A strict-correlation bound on the ground state of three electrons hopping on 9 sites of a kagome lattice

A finite lattice model has three spin-polarized electrons, at most one per site. Along two unit vectors at 60°, the sites are A (4,0), B (5,0), C (2,1), D (4,1), E (1,2), F (2,2), G (3,2), H (0,3), J (2,3):

       A B
    C   D
   E F G
  H   J

The Coulomb pair energy 120/r is rounded to w = 120, 69, 60, 45, 40, 35, 33, 28 at squared distances r² = 1, 3, 4, 7, 9, 12, 13, 19. An attraction −w to each of F and J (−170 on the site itself) gives the rounded site energies v = A −105, B −85, C −180, D −129, E −189, F −290, G −240, H −129, J −290. With n_i counting the particles on site i, the Hamiltonian is Ĥ = T + Σ v_i n_i + W, where W is the total repulsion and T hops with amplitude −t = −10 along the bonds AB, AD, BD, CE, CF, DG, EF, EH, FG, FJ, GJ. E₀ is its lowest eigenvalue.

Bounds are rounded outwards (lower ones down, upper ones up). Gaps come from the printed numbers.

The pair energies are
    B  C   D   E   F   G   H   J
A 120 69 120  45  60  69  33  45
B     45 120  35  45  60  28  40
C         60 120 120  69  60  60
D             45  69 120  35  60
E                120  60 120  69
F                    120  69 120
G                         45 120
H                             60

Upper bounds. Without hopping, the best configuration (list of occupied sites) is EGJ, with repulsion 60 + 69 + 120 = 249 and site energy −719, so E₀ ≤ −470. A trial vector from diagonalizing 84 states gives E₀ ≤ −494.59, with ⟨n⟩ = A 0.06, B 0.06, C 0.19, D 0.20, E 0.41, F 0.46, G 0.59, H 0.03, J 0.99 (rounding makes them total 2.99). Gaps are relative to the 24.59 that hopping gains.

Lower bounds. For any potential u, Ĥ = (T + Σ (v_i + u_i) n_i) + (W − Σ u_i n_i). The first part describes free fermions, and is at least the sum of its lowest filled levels, which are rounded down here. The second is classical, and is at least its minimum over the 84 configurations.
1. Take u = 0. The filled levels sum to −304.11 − 281.11 − 237.83 = −823.05. The classical minimum is 128, at BHJ. So E₀ ≥ −695.05 (gap 815%).
2. Take u = −v, which leaves bare hopping. The filled levels sum to −27.36 − 20.83 − 12.04 = −60.23. The classical minimum is 249 − 719 = −470, at EGJ. So E₀ ≥ −530.23 (gap 145%).
3. Take the mean field of the trial occupations, Σ_{j≠i} w_ij ⟨n_j⟩, rounded and shifted: u = (26, 0, 74, 56, 48, 133, 94, 38, 34). The filled levels sum to −258.11 − 167.10 − 146.13 = −571.34. The classical minimum is 173 − 227 = −54, at DFH. So E₀ ≥ −625.34 (gap 532%).
4. Maximize over u, which is Kohn–Sham theory with the strictly correlated functional, and round: u = (20, 0, 92, 44, 92, 181, 133, 44, 148). The filled levels sum to −149.15 − 119.95 − 110.55 = −379.65. The classical minimum is 225 − 349 = −124, at AFJ (tied with BFJ, CGJ, DFJ, EGJ, FGH and FHJ). So E₀ ≥ −503.65 (gap 37%).

Before u is rounded, mixtures of the free ground states and of the classical minima share one density, A 0.11, B 0.11, C 0.16, D 0.26, E 0.33, F 0.51, G 0.52, H 0.03, J 0.97 (uncertified). The determinant of the filled levels is itself a trial state, with energy at most −489.9. The gap of 9.06 has two sources: the trial vector lies 2.86 above step 4's sum of levels and 6.20 above its classical minimum. Eight of the vector's likeliest configurations are
configuration | repulsion W | Σu | W − Σu above its minimum | probability
EGJ | 60 + 69 + 120 = 249 | 373 | 0 | 0.298
CGJ | 69 + 60 + 120 = 249 | 373 | 0 | 0.138
FGJ | 120 + 120 + 120 = 360 | 462 | 22 | 0.136
DFJ | 69 + 60 + 120 = 249 | 373 | 0 | 0.128
AFJ | 60 + 45 + 120 = 225 | 349 | 0 | 0.051
BFJ | 45 + 40 + 120 = 205 | 329 | 0 | 0.051
EFJ | 120 + 69 + 120 = 309 | 421 | 12 | 0.049
DEJ | 45 + 60 + 69 = 174 | 284 | 14 | 0.046

Changing the hopping, with u optimized anew and each gap relative to that hopping's gain:
t | E₀ ≥, with u = 0 | E₀ ≥, best u | E₀ ≤ | gap
2 | −692.2 | −473.40 | −471.60 | 113%
8 | −694.0 | −495.45 | −487.71 | 44%
10 | −695.1 | −503.65 | −494.59 | 37%
20 | −705.5 | −546.08 | −535.73 | 16%
80 | −941.9 | −877.16 | −864.74 | 3.1%
200 | −1647.3 | −1593.79 | −1578.56 | 1.4%